Choosing moments to bound the energy of 2,3-naphthoquinodimethane in the Hubbard model

The molecule is C₁₂H₁₀, with the SMILES C=C1C=C2C=CC=CC2=CC1=C. Its 12 carbons, numbered in that order, have one π orbital each, and the 13 bonds are 1–2–…–12, 2–11 and 4–9. The Hamiltonian is H = −t Σ hᵢⱼ + U Σ nᵢ↑nᵢ↓, where hᵢⱼ = Σσ (c†ᵢσ cⱼσ + h.c.) hops along a bond. Here t = 1 and U = 3, so energies are in units of t.

E₀ is the lowest energy of this finite lattice model with 12 π electrons. Which of 11 families of constraints raise a lower bound on it most cheaply?

Bounds are rounded outwards (lower ones down, upper ones up). Unless stated otherwise, gaps and percentages come from the printed numbers.

The Hückel levels are ±2.370, ±1.843, ±1.370, ±1.169, ±0.843 and ±0.169, so 12 free electrons close a shell below a gap of 0.338, at a total of −15.53. With the interaction, the best determinant found, which breaks spin symmetry with |n↑ − n↓| up to 0.81, gives E₀ ≤ −7.5532, and a Lanczos vector of spin 0 over 853,776 determinants gives E₀ ≤ −8.6874. Their difference, 1.1342, serves as the correlation energy.

A ground state makes the matrix ⟨A†B⟩ positive semidefinite for A, B in any list of operators, and has ⟨A†(Σnᵢ − 12)⟩ = 0, so the least ⟨H⟩ under these conditions is a lower bound. The first list has 1, cᵢσ, nᵢ, nᵢ↑nᵢ↓, cᵢ↑cᵢ↓, the spins Sᵢ and their adjoints. Averaging over spin rotations, particle–hole conjugation and the symmetry (1↔12, 2↔11, 3↔10, 4↔9, 5↔8, 6↔7) leaves 171 unknown moments, and the bound is −15.5316, which up to rounding is no better than dropping the interaction. No state has the optimal moments found. They make atom 2 empty, single and double with probabilities p₀ = 0.000, p₁ = 1.000 and p₂ = 0.000, for which Cauchy–Schwarz limits √(⟨h₁₂⟩² + ⟨h₂₃⟩² + ⟨h₂,₁₁⟩²) to √(8p₁)(√p₀ + √p₂) = 0.00, yet they have √(1.504² + 1.030² + 0.752²) = 1.97.

At atom 2 the equations of motion are
  [c₂↑, H] = −c₁↑ − c₃↑ − c₁₁↑ + 3n₂↓c₂↑,
  [n₂↓c₂↑, H] = 3n₂↓c₂↑ − (n₂↓c₁↑ − S⁻₂c₁↓ + c†₁↓c₂↑c₂↓) − (n₂↓c₃↑ − S⁻₂c₃↓ + c†₃↓c₂↑c₂↓) − (n₂↓c₁₁↑ − S⁻₂c₁₁↓ + c†₁₁↓c₂↑c₂↓).
They suggest some of these 11 candidates, each taken together with adjoints, spin-rotated images and i ↔ j:
- Hubbard operators: nᵢ↓cᵢ↑ on the 12 atoms
- hops: Σσ c†ᵢσ cⱼσ on the 13 bonds
- singlet pairs: cᵢ↑cⱼ↓ − cᵢ↓cⱼ↑ on the 13 bonds
- spin-dressed electrons: Sᶻᵢcⱼ↑ + S⁻ᵢcⱼ↓ on the 13 bonds
- pair-dressed holes: c†ⱼ↓cᵢ↑cᵢ↓ on the 13 bonds
- exchange operators: Sᵢ·Sⱼ on the 13 bonds
- spin twists: Sᵢ×Sⱼ on the 13 bonds
- distant spin dressings: Sᶻᵢcₖ↑ + S⁻ᵢcₖ↓ on the 18 pairs i, k two bonds apart
- distant pair dressings: c†ₖ↓cᵢ↑cᵢ↓ on the 18 pairs i, k two bonds apart
- two-site density matrices: ρ ⪰ 0 on the 13 bonds
- three-site density matrices: ρ ⪰ 0 on the 18 connected triples

Each round tries every candidate left. The table gives the share of the remaining gap that it closes, and in brackets the moments that it adds. Of those that close at least 2% and a third of the round's largest share, the best per added moment is kept. A row ends when its family is kept. We stop after six rounds. Figures for sets whose bounds aren't printed use unrounded values.

candidate | round 1 | round 2 | round 3 | round 4 | round 5 | round 6
Hubbard operators | 86% (51) | 80% (43)
hops | 42% (151) | 27% (151) | 0% (151) | 0% (151) | 0.5% (115) | 0.1% (115)
singlet pairs | 44% (43) | 27% (43) | 0% (43) | 0% (43) | 1% (34) | 0.2% (34)
spin-dressed electrons | 0% (147) | 41% (139) | 53% (204)
pair-dressed holes | 46% (130) | 23% (130) | 8% (195) | 6% (333) | 13% (279) | 15% (431)
exchange operators | 0% (108) | 0% (108) | 0% (108) | 0% (108) | 0% (81) | 0% (81)
spin twists | 0% (43) | 18% (43) | 0% (43) | 10% (43) | 0% (34) | 1% (34)
distant spin dressings | 0% (241) | 15% (241) | 32% (331) | 42% (529) | 27% (511)
distant pair dressings | 0% (261) | 9% (261) | 4% (351) | 4% (544) | 7% (508) | 4% (832)
two-site density matrices | 31% (8)
three-site density matrices | 66% (332) | 51% (324) | 13% (306) | 21% (261)

round | added | moments | largest block | seconds for the kept set | E₀ ≥ | gap/correlation energy
1 | two-site density matrices | 179 | 7 | 0.1 | −13.4406 | 419%
2 | Hubbard operators | 222 | 12 | 0.1 | −9.6496 | 85%
3 | spin-dressed electrons | 426 | 25 | 0.2 | −9.1370 | 40%
4 | three-site density matrices | 687 | 25 | 0.9 | −9.0414 | 31%
5 | distant spin dressings | 1198 | 43 | 2.6 | −8.9443 | 23%
6 | pair-dressed holes | 1629 | 56 | 3.7 | −8.9050 | 19%

The spin-dressed electrons work together with the two-site density matrices: they raise the bound by under 0.001 in round 1, but by 1.957 in round 2. Once the Hubbard operators are in, the gain from three-site density matrices falls from 2.428 to 0.129. Leaving one family out of the final set multiplies its gap by 1.00 (two-site density matrices), 3.2 (Hubbard operators), 2.1 (spin-dressed electrons), 1.13 (three-site density matrices), 1.41 (distant spin dressings) and 1.18 (pair-dressed holes).

Here are some uncertified moments of the optima found, beside the symmetry-averaged trial state's. Spin correlations are left out where the energy needn't fix them yet.

moment | round 1 | round 2 | round 6 | trial state
⟨n₁↑n₁↓⟩ | 0.047 | 0.064 | 0.082 | 0.086
⟨n₂↑n₂↓⟩ | 0.047 | 0.139 | 0.151 | 0.155
⟨n₃↑n₃↓⟩ | 0.047 | 0.098 | 0.125 | 0.129
⟨n₄↑n₄↓⟩ | 0.047 | 0.136 | 0.154 | 0.162
⟨n₅↑n₅↓⟩ | 0.064 | 0.111 | 0.132 | 0.139
⟨h₁₂⟩ | 1.164 | 1.189 | 1.160 | 1.183
⟨h₂₃⟩ | 1.164 | 1.007 | 0.987 | 0.957
⟨h₂,₁₁⟩ | 1.051 | 0.785 | 0.770 | 0.766
⟨h₃₄⟩ | 1.164 | 1.038 | 1.086 | 1.081
⟨h₄₅⟩ | 1.147 | 1.007 | 0.967 | 0.935
⟨S₁·S₂⟩ | – | – | −0.337 | −0.342
⟨S₂·S₃⟩ | – | – | −0.217 | −0.204
⟨S₂·S₁₁⟩ | – | – | −0.120 | −0.124
⟨S₃·S₄⟩ | – | – | −0.264 | −0.254

The mean occupations per one-electron orbital, each rounded on its own, are:

level | round 1 | round 2 | round 6 | trial state
−2.370 | 1.994 | 1.953 | 1.919 | 1.924
−1.843 | 1.977 | 1.926 | 1.902 | 1.901
−1.370 | 1.995 | 1.877 | 1.871 | 1.863
−1.169 | 1.980 | 1.842 | 1.860 | 1.863
−0.843 | 1.989 | 1.747 | 1.798 | 1.787
−0.169 | 1.967 | 1.220 | 1.398 | 1.440
0.169 | 0.033 | 0.780 | 0.602 | 0.560
0.843 | 0.011 | 0.253 | 0.202 | 0.213
1.169 | 0.020 | 0.158 | 0.140 | 0.137
1.370 | 0.005 | 0.123 | 0.129 | 0.136
1.843 | 0.023 | 0.074 | 0.098 | 0.099
2.370 | 0.006 | 0.047 | 0.081 | 0.076

With the multipliers checked in interval arithmetic, the families kept give −8.9050 ≤ E₀ ≤ −8.6874. For other values of U, here is the bracket with the first list and Hubbard operators, and the share of it that one more family closes.

U | 1 | 2 | 4 | 8 | 16
E₀ ≤ | −12.784 | −10.518 | −7.250 | −4.124 | −2.145
E₀ ≥ | −13.028 | −11.142 | −8.454 | −5.480 | −3.082
hops | 0% | 0% | 0% | 0% | 0%
singlet pairs | 0% | 0% | 0% | 0% | 0%
spin-dressed electrons | 49% | 53% | 53% | 54% | 57%
pair-dressed holes | 9% | 8% | 6% | 5% | 2%
exchange operators | 0% | 0% | 0% | 0% | 0%
spin twists | 0% | 0% | 0% | 0% | 0%
distant spin dressings | 47% | 38% | 27% | 19% | 10%
distant pair dressings | 14% | 7% | 2% | 0.5% | 0.1%
two-site density matrices | 0% | 0% | 0% | 0% | 0%
three-site density matrices | 5% | 10% | 16% | 27% | 36%